The order of the low levels of LiHe₂H⁶⁺ (triangle with a long tail, R = 1.25 bohr)

Two electrons move in the continuum around fixed nuclei: He(1), He(2) and Li form an equilateral triangle of side R, and H is a distance 2R beyond Li, on the line from the triangle's centre, where R = 1.25. In atomic units Ĥ = h₁ + h₂ + 1/r₁₂, with h = −∇²/2 − 2/r_He(1) − 2/r_He(2) − 3/r_Li − 1/r_H. Energies omit the nuclear repulsion, 4/1.25 + 2·6/1.25 + 3/2.5 + 2·2/3.637 ≈ 15.100. The point group is C2v, with He(1) at (0, 0.63, −0.85), He(2) at (0, −0.63, −0.85), Li at (0, 0, 0.23) and H at (0, 0, 2.73). Levels are numbered 1¹A₁, 2¹A₁, … in each sector. How much of their order can be proved?

Bounds are rounded outwards (lower ones down, upper ones up). Gaps come from the printed numbers.

The states of h below −1.37 are counted by the eigenvalues above 1 of its Birman–Schwinger kernel. Expanding that in 2024 Sturmians, with a bound on the rest, shows that eigenvalue number 33 is at most 0.982, so there are only 32: 14×a₁ + 8×b₂ + 7×b₁ + 3×a₂. Gaussian orbitals |i⟩ approximate those, and 4×a₁ + b₂ + 2×b₁ + a₂ more allow for correlation. Bounds on their residuals prove h ≥ Σ eᵢ|i⟩⟨i| − 1.37(1 − P), where P projects on all 40. These are the main ones used below, with their radius about the centre of charge, their mean inverse distance from each kind of centre (which shows where they sit) and their e:

orbital | √⟨r²⟩ | ⟨1/r_He(1)⟩ | ⟨1/r_Li⟩ | ⟨1/r_H⟩ | e
1a₁ | 0.641 | 0.95 | 2.73 | 0.37 | −8.291
2a₁ | 1.11 | 1.45 | 1.33 | 0.31 | −6.217
1b₂ | 1.22 | 1.51 | 0.85 | 0.29 | −5.400
1b₁ | 1.27 | 0.80 | 0.95 | 0.33 | −4.197
3a₁ | 1.7 | 0.58 | 0.91 | 0.49 | −3.610
2b₂ | 1.4 | 0.80 | 0.91 | 0.37 | −3.372
4a₁ | 1.7 | 0.79 | 0.81 | 0.31 | −3.192
5a₁ | 2.3 | 0.57 | 0.57 | 0.59 | −2.927

Without repulsion a configuration has its bare energy, the sum of its e. A state with an electron outside P is only known to lie above −8.291 − 1.37 = −9.661, a ceiling on every bound from these orbitals. Bazley's projection restores part of the repulsion: by Cauchy–Schwarz, 1/r₁₂ is at least the operator that is (Q r₁₂ Q)⁻¹ on a set Q of configurations and 0 elsewhere, so that replacement lowers every level. Here Q holds all 1600 products, and the true Ĥ in the same space gives upper bounds (45 s). Each gap is relative to the level's distance below the one-electron ion at −8.287.

level | leading configuration (uncertified) | its bare energy | lower | upper | gap
1¹A₁ | (1a₁)² 94% | −8.291 − 8.291 = −16.582 | −15.157 | −15.053 | 1.5%
1³A₁ | 1a₁ 2a₁ over 99% | −8.291 − 6.217 = −14.508 | −13.699 | −13.679 | 0.37%
2¹A₁ | 1a₁ 2a₁ 93% | −8.291 − 6.217 = −14.508 | −13.302 | −13.180 | 2.5%
1³B₂ | 1a₁ 1b₂ over 99% | −8.291 − 5.400 = −13.691 | −12.915 | −12.881 | 0.74%
1¹B₂ | 1a₁ 1b₂ 97% | −8.291 − 5.400 = −13.691 | −12.803 | −12.736 | 1.5%
1³B₁ | 1a₁ 1b₁ 98% | −8.291 − 4.197 = −12.488 | −11.700 | −11.680 | 0.59%
1¹B₁ | 1a₁ 1b₁ 96% | −8.291 − 4.197 = −12.488 | −11.593 | −11.549 | 1.3%
3¹A₁ | (2a₁)² 93% | −6.217 − 6.217 = −12.434 | −11.445 | −11.384 | 2.0%
2³A₁ | 1a₁ 3a₁ 97% | −8.291 − 3.610 = −11.901 | −11.239 | −11.222 | 0.58%
4¹A₁ | 1a₁ 3a₁ 93% | −8.291 − 3.610 = −11.901 | −11.157 | −11.114 | 1.5%
2³B₂ | 1a₁ 2b₂ 81% | −8.291 − 3.372 = −11.663 | −10.951 | −10.913 | 1.4%
2¹B₂ | 1a₁ 2b₂ 87% | −8.291 − 3.372 = −11.663 | −10.912 | −10.856 | 2.2%
3³B₂ | 2a₁ 1b₂ 82% | −6.217 − 5.400 = −11.617 | −10.857 | −10.825 | 1.3%
3³A₁ | 1a₁ 4a₁ 96% | −8.291 − 3.192 = −11.483 | −10.844 | −10.818 | 1.0%
5¹A₁ | 1a₁ 4a₁ 78% | −8.291 − 3.192 = −11.483 | −10.794 | −10.743 | 2.1%
4³A₁ | 1a₁ 5a₁ 97% | −8.291 − 2.927 = −11.218 | −10.724 | −10.707 | 0.70%

The same calculation puts every other level at −10.701 or above, so exactly 8·1 + 8·3 = 32 states lie lower, counting each level's spin and spatial degeneracy. The proved order is 1¹A₁ < 1³A₁ < 2¹A₁ < 1³B₂ < 1¹B₂ < 1³B₁ < 1¹B₁ < 3¹A₁ < 2³A₁ < 4¹A₁ < 2³B₂ < {2¹B₂, 3³B₂, 3³A₁} < 5¹A₁ < 4³A₁, with chains of overlapping enclosures in braces. Within braces, 2¹B₂ lies below 3³A₁.

Separate Temple–Lehmann bounds with correlated Gaussians narrow 1¹A₁ to [−15.0613417, −15.0612959], 1³A₁ to [−13.6802480, −13.6802115], 2¹A₁ to [−13.19193, −13.19157] and 1³B₂ to [−12.8846506, −12.8845718].

Where one configuration makes up at least half of both a triplet and a singlet of the same symmetry, the best of these enclosures test Hund's rule. The means are those of the pure configuration in each spin:

configuration | levels | ⟨r₁₂⟩ | ⟨1/r₁₂⟩ | singlet − triplet | lower level
1a₁ 2a₁ | 1³A₁, 2¹A₁ | 1.35, 1.06 | 0.837, 1.33 | [0.4882815, 0.4886780] | triplet
1a₁ 1b₂ | 1³B₂, 1¹B₂ | 1.38, 1.23 | 0.816, 1.01 | [0.0815718, 0.1486506] | triplet
1a₁ 1b₁ | 1³B₁, 1¹B₁ | 1.40, 1.26 | 0.836, 1.02 | [0.087, 0.151] | triplet
1a₁ 3a₁ | 2³A₁, 4¹A₁ | 1.66, 1.61 | 0.712, 0.869 | [0.065, 0.125] | triplet
1a₁ 2b₂ | 2³B₂, 2¹B₂ | 1.49, 1.43 | 0.794, 0.915 | [0.001, 0.095] | triplet
1a₁ 4a₁ | 3³A₁, 5¹A₁ | 1.72, 1.69 | 0.695, 0.793 | [0.024, 0.101] | triplet